A pseudospin-5/2 Bose gas with collision energies 7, 0, 4: bounds for all particle numbers

N bosons share the 6 states of a pseudospin f = 5/2, such as the lowest Landau level of a sphere with 5 vortices. With n_F the number of pairs of total spin F = 1, 3, 5,
H = 7 n₁ + 4 n₅.
Bound the ground-state energy E_N for every N, and the energy per pair e = lim 2E_N/N².

Bounds are rounded outwards (lower ones down, upper ones up). Gaps and percentages come from the printed numbers.

The energy per pair is linear in the fractions x_F of pairs with each F, and any condensate bounds it from above. In one Zeeman state the x_F are squared Clebsch–Gordan coefficients, and the energies are about 4 for |5/2⟩, 2.222 for |3/2⟩ and 3.705 for |1/2⟩. The lowest has x = (0, 4/9, 5/9). Among all superpositions of two Zeeman states, the following have the two lowest interior minima. The state √p |5/2⟩ + √(1 − p) |−3/2⟩ has 4 p² + (20/9) (1 − p)² + (92/21) p(1 − p), which is 451/203 ≤ 2.222 at p = 1/58. The state √p |5/2⟩ + √(1 − p) |−1/2⟩ has 4 p² + (389/105) (1 − p)² + (4/3) p(1 − p), which is 4528/2007 ≤ 2.257 at p = 319/669. A search over all 6 amplitudes finds nothing below the best of these, so e ≤ 2.222, with x ≈ (0.010, 0.452, 0.538).

For k = 1, …, 5, the rank-k multipole's square, N + 2 Σ R_k(F) n_F with the 6j symbol R_k(F) = 6{5/2 5/2 F; 5/2 5/2 k}, isn't negative. So G_k = Σ R_k(F) x_F ≥ −1/(N − 1), which tends to 0. Minimizing over the x_F under such conditions bounds e from below. Start from e ≥ 0 at x₃ = 1, and each time impose the violated one that gains most.
1. G₂ = (46 x₁ − 29 x₃ + 25 x₅)/70 is −29/70 there. Imposing G₂ ≥ 0 gives e ≥ 2.148, at x₃ = 25/54 and x₅ = 29/54. In its place, G₁ (which was −0.31) would give 1.222.
All 5 now hold. As Σ x_F = 1,
7 x₁ + 4 x₅ = 58/27 + (140/27) G₂ + (13/9) x₁,
so for every N, (58/27) N(N − 1) − (140/27) N ≤ 2E_N ≤ (451/203) N(N − 1).

Unrounded, the best condensate has G₁ ≈ 0.23, G₂ ≈ 0.011, G₃ ≈ 0.23, G₄ ≈ 0.22, G₅ ≈ 0.062. With its energy rounded up to 2.222, the excess of 0.074 over 2.148 comes from the certificate's terms (multiplier times value in the unrounded state), led by (140/27)·0.0115 for G₂ (81%) and (13/9)·0.00968 for x₁ (19%).

Any q of the bosons have at least the q-particle ground energy, so that energy per pair also bounds e. It can be taken for the plain H, or after subtracting the best multiples of the G_k.
q | levels | e ≥, plain | e ≥, with G_k | gap | time
2 | 3 | 0.000 | 2.148 | 8.5% | <1 ms
3 | 6 | 1.111 | 2.148 | 8.5% | 0.1 s
4 | 12 | 1.480 | 2.148 | 8.5% | 50 ms
6 | 32 | 1.777 | 2.148 | 8.5% | 50 ms
8 | 73 | 1.894 | 2.148 | 8.5% | 60 ms
12 | 252 | 2.018 | 2.148 | 8.5% | 0.1 s
Gaps are shares of 65/21 − 2.222, the gain over the mean pair energy. So 2.148 ≤ e ≤ 2.222. With the energy capped at that upper bound, the linear program proves that the optimal condensate has x₁ ≤ 0.052 and a spin per boson, √(8.75 G₁), of 1.09 to 1.50.

At finite N, the bounds on E_N are:
N | ≥ (same certificate) | ≥ (linear program at this N) | ≤ (diagonalization) | ≤ (condensate)
9 | 54.0 | 54.0 | 69.6 | 80.0
12 | 110.6 | 110.6 | 133.3 | 146.7
16 | 216.2 | 216.2 | 248.9 | 266.7
24 | 530.6 | 530.6 | 586.7 | 613.2
40 | 1571.8 | 1571.8 | 1688.9 | 1733.0